Testing a trial state with one node for a well with exponential walls

A particle on the line has H = −d²/dx² + V with V = e^(−4x) + (1/4)e^(2x) (ħ²/2m = 1). E₀ < E₁ < … are its levels. Put y = e^(−x) > 0, so that y′ = −y and V = y⁴ + 1/(4y²). The state ψ = (y − 5/6)φ with φ = y³ e^(−4y) has as many nodes as the eigenfunction of E₁, and mean energy C. Prove or refute the claim E₁ ≤ C.

Bounds are rounded outwards (lower ones down, upper ones up), and C is rounded towards E₁. Gaps and percentages come from the rounded numbers as printed.

The variational principle covers the trial state only if it is orthogonal to the exact lowest state. Here ψ′/φ = 4y² − 22y/3 + 5/2. Averaging over the normalized φ², ⟨yⁿ⁺¹⟩/⟨yⁿ⟩ = (n + 6)/8, so ⟨1/y²⟩ = 16/5, ⟨1/y⟩ = 8/5, ⟨y⟩ = 3/4, ⟨y²⟩ = 21/32, ⟨y³⟩ = 21/32, ⟨y⁴⟩ = 189/256, ⟨y⁵⟩ = 945/1024 and ⟨y⁶⟩ = 10395/8192. Then
  norm = ⟨y² − 5y/3 + 25/36⟩ = 21/32 − 5/4 + 25/36 = 29/288
  kinetic = ⟨16y⁴ − 176y³/3 + 664y²/9 − 110y/3 + 25/4⟩ = 189/16 − 77/2 + 581/12 − 55/2 + 25/4 = 23/48
  potential = ⟨y⁶ − 5y⁵/3 + 25y⁴/36 + 1/4 − 5/(12y) + 25/(144y²)⟩ = 10395/8192 − 1575/1024 + 525/1024 + 1/4 − 2/3 + 5/9 = 28195/73728
so C = (23/48 + 28195/73728)/(29/288) = 63523/7424 > 8.55.

The Morse potential V₀ = 49y²/4 − 21y has levels eₙ = −(5/2 − n)² for n < 5/2, and a continuum from 0. Since
  y²(V − V₀ − 211/27) = y⁶ − 49y⁴/4 + 21y³ − 211y²/27 + 1/4 = (y − 1/3)²[(y − 11/6)²(y² + 13y/3 + 11/18) + 71y/108 + 71/648] + 7/729 ≥ 0
min–max gives E₁ ≥ −9/4 + 211/27 = 601/108.

A second Ritz value is always an upper bound. Take φ = y³ e^(−5y) and the orthogonal χ = (y − 3/5)φ. Matrix elements are taken as (g, Hh) = ∫(g′h′ + Vgh). Averaging over the normalized φ², ⟨yⁿ⁺¹⟩/⟨yⁿ⟩ = (n + 6)/10, so ⟨1/y²⟩ = 5, ⟨1/y⟩ = 2, ⟨y⟩ = 3/5, ⟨y²⟩ = 21/50, ⟨y³⟩ = 42/125, ⟨y⁴⟩ = 189/625, ⟨y⁵⟩ = 189/625 and ⟨y⁶⟩ = 2079/6250. Then
  (φ, Hφ) = ⟨y⁴ + 25y² − 30y + 9 + 1/(4y²)⟩ = 189/625 + 21/2 − 18 + 9 + 5/4 = 7631/2500
  (φ, Hχ) = ⟨y⁵ − 3y⁴/5 + 25y³ − 50y² + 30y − 27/5 + 1/(4y) − 3/(20y²)⟩ = 189/625 − 567/3125 + 42/5 − 21 + 18 − 27/5 + 1/2 − 3/4 = −1613/12500
  (χ, Hχ) = ⟨y⁶ − 6y⁵/5 + 634y⁴/25 − 70y³ + 67y² − 126y/5 + 349/100 − 3/(10y) + 9/(100y²)⟩ = 2079/6250 − 1134/3125 + 119826/15625 − 588/25 + 1407/50 − 378/25 + 349/100 − 3/5 + 9/20 = 14957/31250
  ‖χ‖² = ⟨y² − 6y/5 + 9/25⟩ = 21/50 − 18/25 + 9/25 = 3/50
The Ritz values solve (E − 7631/2500)(E − 14957/1875) = 2601769/9375000, so E₀ ≤ 82721/15000 − √((7387/3000)² + 2601769/9375000) < 3.00 and E₁ ≤ 82721/15000 + √((7387/3000)² + 2601769/9375000) < 8.04. That is less than C, so the claim is true here.

So 5.56 ≤ E₁ ≤ 8.04, a gap of 53% of the spacing E₁ − E₀ (4.69). Numerically (uncertified) E₁ ≈ 7.548. On the same scale the lower bound misses it by 42%, and the upper by 10%.